Proving the ground-state spin of a seven-site cluster with 18 bonds as a site energy varies

The seven sites have one orbital each, and the 18 bonds are 1–2–…–7, 1–3, 1–4, 1–6, 1–7, 2–4, 2–5, 2–6, 2–7, 3–5, 4–6, 4–7 and 5–7. The Hamiltonian is H = −Σ tᵢⱼhᵢⱼ + U Σ nᵢ↑nᵢ↓, where hᵢⱼ = Σσ (c†ᵢσ cⱼσ + h.c.) hops along a bond. The hopping tᵢⱼ is 0.5 on 2–4, and 1 on the other bonds, with U = 4.

Let H(λ) be this Hamiltonian with the energy of sites 2 and 4 raised by λ. E(S) is the finite model's lowest energy with eight electrons and total spin S. Which spin is lowest at each point of 1 ≤ λ ≤ 4?

Lower bounds are rounded down, intervals where the spin is proved are rounded inwards, and those that contain a crossing outwards. Percentages come from the printed intervals.

Values on a grid prove nothing in between, but each E is a minimum of functions linear in λ, and so is concave. It therefore lies above the chord through any two lower bounds, between their points, and below the straight line ⟨H(λ)⟩ of any one trial state, whose slope is that state's occupation of the shifted sites. The lower bounds below come from verified Cholesky factorizations (the numbers of multiplets are 490 for S = 0 and 588 for S = 1; 1.6 s in all), and the lines from the lowest state at each point, rounded upwards.

λ | E(0) ≥ | line above E(0) | E(1) ≥ | line above E(1) | other spins ≥
1 | −0.3807 | −2.178 + 1.7974λ | −0.4226 | −2.2657 + 1.8433λ | 0.2428
1.6 | 0.6743 | −2.0777 + 1.7201λ | 0.6571 | −2.1529 + 1.7564λ | 1.4935
2 | 1.3525 | −1.9898 + 1.6713λ | 1.3485 | −2.0535 + 1.7011λ | 2.2952
2.2 | 1.6844 | −1.9403 + 1.6477λ | 1.6860 | −1.9974 + 1.6744λ | 2.6844
2.5 | 2.1735 | −1.8596 + 1.6133λ | 2.1825 | −1.9064 + 1.6356λ | 3.2521
3 | 2.9664 | −1.7106 + 1.5591λ | 2.9849 | −1.7393 + 1.5748λ | 4.1521
3.6 | 3.8835 | −1.5126 + 1.499λ | 3.9094 | −1.5204 + 1.5084λ | 5.1573
4 | 4.2265 | 1.9768 + 0.5625λ | 4.5046 | −1.3675 + 1.4681λ | 5.7879

The lines above E(0) from λ = 3 and 3.6 meet at λ ≈ 3.2945, at a height of 3.4259. The nearest rival chord, under E(1), is at 3.4387 there and clears both ends too, so S = 0 on that whole interval. Between λ = 2 and 2.2, the chord under E(0) minus the line −2.0535 + 1.7011λ above E(1) goes from 0.0038 to −0.00452, which gives S = 1 from 2 up to 2.09. Between λ = 2.2 and 2, the chord under E(1) minus the line −1.9403 + 1.6477λ above E(0) goes from 0.00136 to −0.0066, which gives S = 0 from 2.2 down to 2.17. The points were chosen one at a time, each near the middle of a long stretch that was still open. Using every interval's chords and the lines from its two ends, they decide this much:

point added | proved | share of the range left open
1 and 4 | S = 1 on (1, 1.13); S = 0 on (3.75, 4) | 87%
2 | S = 1 on (1, 1.37) and (1.89, 2.01); S = 0 on (3.73, 4) | 75%
3 | S = 1 on (1, 1.37) and (1.89, 2.04); S = 0 on (2.77, 3.46) and (3.71, 4) | 50%
2.5 | S = 1 on (1, 1.37) and (1.89, 2.06); S = 0 on (2.34, 3.46) and (3.71, 4) | 35%
1.6 | S = 1 on (1, 2.06); S = 0 on (2.34, 3.46) and (3.71, 4) | 18%
2.2 | S = 1 on (1, 2.09); S = 0 on (2.17, 3.46) and (3.71, 4) | 11%
3.6 | S = 1 on (1, 2.09); S = 0 on (2.17, 4) | 2.7%

The triplet and the singlet cross somewhere in 2.09 ≤ λ ≤ 2.17. At λ = 2.2 their lines' slopes are 1.6744 and 1.6477, so raising λ favours the singlet.